Random isotopes in a harmonic honeycomb lattice: the zero-point energy

Atoms of mass 1 on the infinite honeycomb lattice have one displacement x each. A site has 3 neighbours. A bond costs ½K(x_i − x_j)², with K = 1. Independently, with probability 1/2, each atom has its mass multiplied by 4.
Bound the quantum ground-state energy per atom, e, with ħ = 1.

Bounds and ranges, including those in percent, are rounded outwards (lower ends down, upper ends up). Gaps and other percentages come from the printed bounds.

Let ξ = 1 or 1/4 be the factor on an atom's inverse mass, so that ξ_k = ⟨ξᵏ⟩ = 5/8, 17/32, 65/128, 257/512, 1025/2048. With D the force-constant matrix in mass-weighted coordinates, e = ½ tr √D per atom. This is 0.81782 to 0.81786 if every ξ = 1, and 0.40891 to 0.40893 if every ξ = 1/4. It is jointly concave in the ξ's and, as a trace norm, jointly convex in their square roots. By Jensen's inequality, the uniform crystal with ξ = 5/8 gives e ≤ 0.6466, and that with ξ = 9/16 = ⟨√ξ⟩² gives e ≥ 0.6133. The latter is also the energy of two pure domains, up to rounding.

At most μ₀ = 1 mode per atom can have ω > 0. The moments μ_k = tr Dᵏ per atom are sums over closed walks on the atoms. Staying has the weight 3/m, and stepping along a bond −K/m. Using one atom j times brings a factor ξ_j:
μ₁ = 3ξ₁ = 15/8
μ₂ = 9ξ₂ + 3ξ₁² = 381/64
μ₃ = 27ξ₃ + 27ξ₁ξ₂ = 5805/256
μ₄ = 81ξ₄ + 108ξ₁ξ₃ + 57ξ₂² + 12ξ₁²ξ₂ = 95757/1024
μ₅ = 243ξ₅ + 405ξ₁ξ₄ + 450ξ₂ξ₃ + 90ξ₁²ξ₃ + 90ξ₁ξ₂² = 1653975/4096

Now 2e sums ω over the modes, and μ_k sums ω²ᵏ. By Hölder's inequality, e ≤ ½√(μ₀μ₁) ≤ 0.6847 and e ≥ ½√(μ₁³/μ₂) ≥ 0.5261. Polynomials that are nonnegative for ω ≥ 0 and have no odd power beyond ω, summed over the modes, do better:
(ω − 1)²(ω − 2)²(ω² + 6ω + 11) = ω⁶ − 12ω⁴ + 75ω² − 108ω + 44 ≥ 0, so 216e ≤ 44μ₀ + 75μ₁ − 12μ₂ + μ₃, or e ≤ 0.6290.
ω(ω − 1.5)²(ω − 2)²(244ω³ + 1708ω² + 4309ω + 4116) = 244ω⁸ − 3194ω⁶ + 16155.25ω⁴ − 47655ω² + 37044ω ≥ 0, so 74088e ≥ 47655μ₁ − 16155.25μ₂ + 3194μ₃ − 244μ₄, or e ≥ 0.5775.

Such polynomials with n double roots need the moments up to μ_2n, and the best roots are Gauss nodes. The moments are exact, from an expansion in the fluctuations of ξ with the listed number of terms.
n | μ_2n/μ_(2n−1) | terms | e ≥ | e ≤ | gap/upper bound | seconds from n − 1 to n
2 | 4.12 | 60 | 0.584 | 0.628 | 7.0% | 0.003
3 | 4.46 | 274 | 0.6030 | 0.6203 | 2.8% | 0.003
4 | 4.65 | 1154 | 0.6090 | 0.6180 | 1.5% | 0.006
5 | 4.79 | 4670 | 0.6118 | 0.6171 | 0.86% | 0.01
6 | 4.89 | 18406 | 0.6132 | 0.6166 | 0.55% | 0.05
8 | 5.02 | 273066 | 0.61454 | 0.61610 | 0.25% | 1
10 | 5.11 | 3934320 | 0.61509 | 0.61595 | 0.14% | 15
In all, 0.61509 ≤ e ≤ 0.61595.

The random mixture lies 0.2% to 0.5% above two pure domains, so zero-point motion strictly favours demixing. At other probabilities, with n = 9 or the domains for the lower bound:
probability | μ₁ | μ₂ | e ≥ | e ≤ | excess over domains
0.1 | 2.775 | 10.723125 | 0.77731 | 0.77802 | 0.04% to 0.15%
0.25 | 2.4375 | 8.8711 | 0.71675 | 0.71766 | 0.1% to 0.3%
0.75 | 1.3125 | 3.2461 | 0.51191 | 0.51315 | 0.1% to 0.4%
0.9 | 0.975 | 1.723125 | 0.44980 (domains) | 0.45090 | at most 0.25%